Effective mass along ∇x from the ground state's density, in a body-centred cubic lattice with space group I4̄3m

In the infinite continuum, H = −∇² + (∇²√ρ)/√ρ has ground state √ρ, where

ρ = 1 − 0.25 C₁ − 0.08 C₂
C₁ = sin 2x sin y sin z + cyclic
C₂ = cos(2x + 2y) + cos(2x − 2y) + cyclic

For small k along ∇x the lowest band is φ|k|². Bound φ = m/m*, which is also a mean-field condensate's superfluid fraction at this density. “+ cyclic” adds the two images, under x → y → z → x, of all the terms before it in its sum.

Bounds are rounded outwards (lower ones down, upper ones up). Percentages come from the printed numbers.

For periodic u, the state √ρ exp(iκ(x + u)) has energy κ²J, where J = ⟨ρ|∇(x + u)|²⟩ is a mean over the cell. The best u is exact to order κ², so φ = min J. Subdividing the cell proves 0.28 ≤ ρ ≤ 1.43, so φ ≥ 0.28. By Cauchy–Schwarz, any conserved current also gives a lower bound. A uniform one gives φ ≥ 1/⟨1/ρ⟩ ≥ 0.94, and straight streamlines (Leggett) the mean of each line's harmonic mean, φ ≥ 0.95. At fixed x, ρ averages to 1, so no u(x) improves on φ ≤ 1.

Any u has a residual r = ∇·ρ∇(x + u), and correcting it would lower J by exactly ⟨r (−∇·ρ∇)⁻¹ r⟩. Replacing ρ there by its extremes puts the minimum between J − R/0.28 and J − R/1.43, where R = ⟨r (−∇²)⁻¹ r⟩. These 33 waves are needed, with −∇²f = tf:

wave | t | mean square
f₁ = cos 2x sin y sin z | 6 | 1/8
f₂ = cos x sin 2y sin z + cos x sin y sin 2z | 6 | 1/4
f₃ = sin 2x cos 2y + sin 2x cos 2z | 8 | 1/2
f₄ = sin x cos y + sin x cos z | 2 | 1/2
f₅ = sin y sin z | 2 | 1/4
f₆ = sin 2x | 4 | 1/2
f₇ = sin 2x cos y cos z | 6 | 1/8
f₈ = sin x cos 2y cos z + sin x cos y cos 2z | 6 | 1/4
f₉ = sin 3x cos y + sin 3x cos z | 10 | 1/2
f₁₀ = sin x cos 3y + sin x cos 3z | 10 | 1/2
f₁₁ = sin 3y sin z + sin y sin 3z | 10 | 1/2
f₁₂ = cos 3x sin 2y sin z + cos 3x sin y sin 2z | 14 | 1/4
f₁₃ = sin 3x cos 2y cos z + sin 3x cos y cos 2z | 14 | 1/4
f₁₄ = cos 2x sin 3y sin z + cos 2x sin y sin 3z | 14 | 1/4
f₁₅ = sin 2x cos 3y cos z + sin 2x cos y cos 3z | 14 | 1/4
f₁₆ = cos x sin 3y sin 2z + cos x sin 2y sin 3z | 14 | 1/4
f₁₇ = sin x cos 3y cos 2z + sin x cos 2y cos 3z | 14 | 1/4
f₁₈ = sin 4x | 16 | 1/2
f₁₉ = cos 4x sin y sin z | 18 | 1/8
f₂₀ = sin 3x cos 3y + sin 3x cos 3z | 18 | 1/2
f₂₁ = cos x sin 4y sin z + cos x sin y sin 4z | 18 | 1/4
f₂₂ = sin 4x cos 2y + sin 4x cos 2z | 20 | 1/2
f₂₃ = sin 2x cos 4y + sin 2x cos 4z | 20 | 1/2
f₂₄ = cos 3x sin 3y sin 2z + cos 3x sin 2y sin 3z | 22 | 1/4
f₂₅ = sin 3x cos 3y cos 2z + sin 3x cos 2y cos 3z | 22 | 1/4
f₂₆ = cos 2x sin 3y sin 3z | 22 | 1/8
f₂₇ = sin 2x cos 3y cos 3z | 22 | 1/8
f₂₈ = sin 4x cos 2y cos 2z | 24 | 1/8
f₂₉ = sin 2x cos 4y cos 2z + sin 2x cos 2y cos 4z | 24 | 1/4
f₃₀ = cos 4x sin 3y sin z + cos 4x sin y sin 3z | 26 | 1/4
f₃₁ = cos 3x sin 4y sin z + cos 3x sin y sin 4z | 26 | 1/4
f₃₂ = cos x sin 4y sin 3z + cos x sin 3y sin 4z | 26 | 1/4
f₃₃ = sin 4x cos 4y + sin 4x cos 4z | 32 | 1/2

∇x·∇C₁ = 2 f₁ + f₂ and ∇x·∇C₂ = −4 f₃. So u = 0 has r = −0.5 f₁ − 0.25 f₂ + 0.32 f₃ and R = 0.5²×(1/8)/6 + 0.25²×(1/4)/6 + 0.32²×(1/2)/8 ≈ 0.01421, giving 0.949 ≤ φ ≤ 0.991, which gains nothing from below. Next vary u in f₁, f₂ and f₃.

−∇·(C₁∇f₁) = −(1/8) f₄ + (3/8) f₈ + (5/8) f₉ + (5/8) f₁₀ − (7/8) f₁₃ − (7/8) f₁₇ + f₁₈ − (9/8) f₂₀ − (5/4) f₂₂ + (11/8) f₂₅ + (3/2) f₂₈
−∇·(C₂∇f₁) = f₁ + 2 f₁₁ − 3 f₁₄ − 8 f₁₉ + 5 f₂₆ + 6 f₃₀
−∇·(C₁∇f₂) = −(1/2) f₃ + (1/8) f₄ + (1/2) f₆ + (3/4) f₇ − (3/8) f₈ + (5/8) f₉ − (5/8) f₁₀ − (7/8) f₁₃ − (7/4) f₁₅ + (7/8) f₁₇ − (9/8) f₂₀ − (5/4) f₂₃ + (11/8) f₂₅ + (11/4) f₂₇ + (3/2) f₂₉
−∇·(C₂∇f₂) = −f₂ − 3 f₁₂ + 3 f₁₆ + 5 f₂₄ + 6 f₃₁ + 6 f₃₂
−∇·(C₁∇f₃) = −f₂ − f₅ + (3/2) f₁₁ + 2 f₁₂ + 2 f₁₆ + 5 f₁₉ + (5/2) f₂₁ − 3 f₂₄ − (7/2) f₃₀ − (7/2) f₃₁
−∇·(C₂∇f₃) = 4 f₃ + 8 f₁₈ + 24 f₂₈ + 12 f₂₉ + 8 f₃₃

With coefficients c₁, c₂ and c₃, J = 1 + 0.125 c₁ + 0.125 c₂ − 0.32 c₃ + 0.74 c₁² + 1.52 c₂² + 0.125 c₂c₃ + 3.84 c₃². Near its minimum, u = −0.084 f₁ − 0.043 f₂ + 0.042 f₃ has J ≈ 0.98526 and
r = −0.00272 f₁ + 0.00094 f₂ + 0.002815 f₃ + 0.00128125 f₄ − 0.0105 f₅ − 0.005375 f₆ − 0.0080625 f₇ − 0.00384375 f₈ − 0.01984375 f₉ − 0.00640625 f₁₀ + 0.00231 f₁₁ + 0.03132 f₁₂ + 0.02778125 f₁₃ + 0.02016 f₁₄ + 0.0188125 f₁₅ + 0.01068 f₁₆ + 0.00896875 f₁₇ + 0.00588 f₁₈ + 0.10626 f₁₉ + 0.03571875 f₂₀ + 0.02625 f₂₁ + 0.02625 f₂₂ + 0.0134375 f₂₃ − 0.0487 f₂₄ − 0.04365625 f₂₅ − 0.0336 f₂₆ − 0.0295625 f₂₇ + 0.04914 f₂₈ + 0.024195 f₂₉ − 0.07707 f₃₀ − 0.05739 f₃₁ − 0.02064 f₃₂ + 0.02688 f₃₃.
Then R ≈ 0.000420 (its largest parts being 19% from f₁₉, 14% from f₃₀ and 8.4% from f₂₀), so 0.9837 ≤ φ ≤ 0.9850. The best u has the symmetry of ∇x·∇ρ, and all such waves up to a cutoff give:

symmetrized waves in u | J ≤ | φ ≥ | φ ≤ | width/(1 − φ) | time
9 with t ≤ 8 | 0.9853 | 0.9837 | 0.9850 | 8.5% | 0.6 ms
20 with t ≤ 14 | 0.9852 | 0.9839 | 0.9850 | 7.2% | 0.4 ms
47 with t ≤ 26 | 0.98479 | 0.98464 | 0.98476 | 0.79% | 4 ms
109 with t ≤ 50 | 0.984739 | 0.984721 | 0.984736 | 0.098% | 2 ms
242 with t ≤ 88 | 0.98473244 | 0.98473165 | 0.98473229 | 0.0042% | 12 ms
531 with t ≤ 150 | 0.98473213 | 0.98473209 | 0.98473212 | 0.00020% | 32 ms

So 1.01550460 ≤ m*/m ≤ 1.01550464. Second order in ρ − 1 gives 1 − 0.01421, which is provably too high, by about 6.9% of 1 − φ.

Changing the modulation gives:

ρ | second order | certified φ
1 − 0.125 C₁ − 0.04 C₂ | 0.9964 | [0.9963, 0.9964]
1 + 0.125 C₁ + 0.04 C₂ | 0.9964 | [0.9964, 0.9965]
1 − 0.08 C₂ | 0.9936 | [0.9932, 0.9933]
1 − 0.25 C₁ | 0.9922 | [0.9920, 0.9921]